Local energies of the spin-1 XY chain with rhombic anisotropy

Each site n ∈ ℤ has a spin Sₙ of length 1 (ħ = 1), and

H = Σₙ [SˣₙSˣₙ₊₁ + 0.25 SʸₙSʸₙ₊₁ − 0.5 [(Sˣₙ)² − (Sʸₙ)²]].

Bound the ground-state energy per site, e, by Barta's inequality with Jastrow functions.

Bounds are rounded outwards (lower ones down, upper ones and ⟨H⟩ up), but a fraction's decimal after ≈ is rounded to the nearest. Gaps come from the printed bounds.

Turning S₁, S₃, … by π about z leaves no positive off-diagonal element. The ground state is then nonnegative, so for any ψ > 0, e is an average of the local energy Hψ/ψ per site over configurations, and at least its minimum. For spins of length s and z component m, put ψ = φ Π √binomial(2s, s + m). A step from m to m ± 1 then contributes s ∓ m in place of a square root. In patterns, +, 0 and − are m = 1, 0 and −1.

For φ = 1 the local energy is −1.25 on the repeated pattern +, −1 on 0, −1.75 on +−, −19/12 on ++− and −1.5 on +++−, and a search of all patterns finds nothing lower than −1.75.

For φ = Πₙ u^((Sᶻₙ)²), lowering Sᶻₙ and lowering Sᶻₙ₊₁ multiplies φ by u^(−2Sᶻₙ − 2Sᶻₙ₊₁ + 2); lowering Sᶻₙ and raising Sᶻₙ₊₁, by u^(−2Sᶻₙ + 2Sᶻₙ₊₁ + 2); lowering Sᶻₙ twice, by 1 (with the values before the move).

pattern | local energy | at u = 7/6
+ | −0.5 − 0.75u⁻² | −1.0510
0 | −u² | −1.3611
+0 | −1.25 | −1.2500
+− | −0.5 − 1.25u⁻² | −1.4184
+0+− | −0.875 − 0.625u⁻² | −1.3342

Each piece of the local energy depends on at most two consecutive spins, so a configuration is a path through overlapping words, and the lowest is a cycle. The table shows a few, including the lowest from a search of them all, the pattern +−, so e ≥ −139/98 ≈ −1.4184. In units of 1/1764, the pieces that depend on a word's last spin and on none later add up to −1854 on ++, −1764 on +0, −2502 on +−, −2646 on 0+, −2401 on 00, −2646 on 0−, −2502 on −+, −1764 on −0, −1854 on −−. With V equal to 0 on +, −144 on 0, 0 on −, adding V(word without its first spin) − V(word without its last) brings each to −2502 or more.

For φ = Πₙ u^((Sᶻₙ)²) v^(SᶻₙSᶻₙ₊₁), lowering Sᶻₙ and lowering Sᶻₙ₊₁ multiplies φ by u^(−2Sᶻₙ − 2Sᶻₙ₊₁ + 2) v^(−Sᶻₙ₋₁ − Sᶻₙ − Sᶻₙ₊₁ − Sᶻₙ₊₂ + 1); lowering Sᶻₙ and raising Sᶻₙ₊₁, by u^(−2Sᶻₙ + 2Sᶻₙ₊₁ + 2) v^(−Sᶻₙ₋₁ + Sᶻₙ − Sᶻₙ₊₁ + Sᶻₙ₊₂ − 1); lowering Sᶻₙ twice, by v^(−2Sᶻₙ₋₁ − 2Sᶻₙ₊₁).

pattern | local energy | at u = 17/15, v = 24/25
+ | −0.75u⁻²v⁻³ − 0.5v⁻⁴ | −1.2487
0 | −0.625u²v⁻¹ − 0.375u²v | −1.29863
+0 | −0.25 − 0.375v⁻¹ − 0.625v | −1.2406
+− | −1.25u⁻²v³ − 0.5v⁴ | −1.2857
++−− | −0.5 − 0.625u⁻²v⁻¹ − 0.375u⁻²v | −1.2871

With words of four spins, the search finds no cycle below the pattern 0, so e ≥ −1.2987.

A matrix-product state of bond dimension 16 gives e ≤ −1.26837. Each row below optimizes one factor for every product of z components of its type and of even degree. The factors printed above were simplified, so a row of the same type can do better. A gap is the distance to −1.26837 as a fraction of |e| ≈ 1.26837.

products | factors | e ≥ | gap | some lowest patterns | ⟨H⟩ in ψ | time
one site | 1 | −1.396 | 10% | 0, +− | −1.2640 | 0.01 s
pairs, distance ≤ 1 | 2 | −1.292 | 1.9% | 0, +−, ++−− | −1.26827 | 0.01 s
pairs, distance ≤ 2 | 3 | −1.287 | 1.5% | +, 0, +− | −1.26828 | 0.01 s
pairs, distance ≤ 3 | 4 | −1.287 | 1.5% | +, 0, − | −1.26829 | 0.06 s
pairs, distance ≤ 4 | 5 | −1.286 | 1.4% | +, 0, − | not computed | 0.5 s
degree ≤ 4, distance ≤ 2 | 8 | −1.2712 | 0.22% | +, 0, − | −1.26836 | 0.03 s
degree ≤ 4, distance ≤ 3 | 17 | −1.2697 | 0.10% | +, −, +− | −1.26837 | 0.2 s

So local energies and that state give −1.2697 ≤ e ≤ −1.26837. The lower bound comes from the optimized factors of the row “degree ≤ 4, distance ≤ 3”, by a separate certificate that is not printed. For comparison, locally translation-invariant density matrices on four spins give e ≥ −1.26877 (0.06 s), a gap of 0.00040, which is 3.3 times narrower than the 0.00133 of local energies. Altogether, with those density matrices, −1.26877 ≤ e ≤ −1.26837.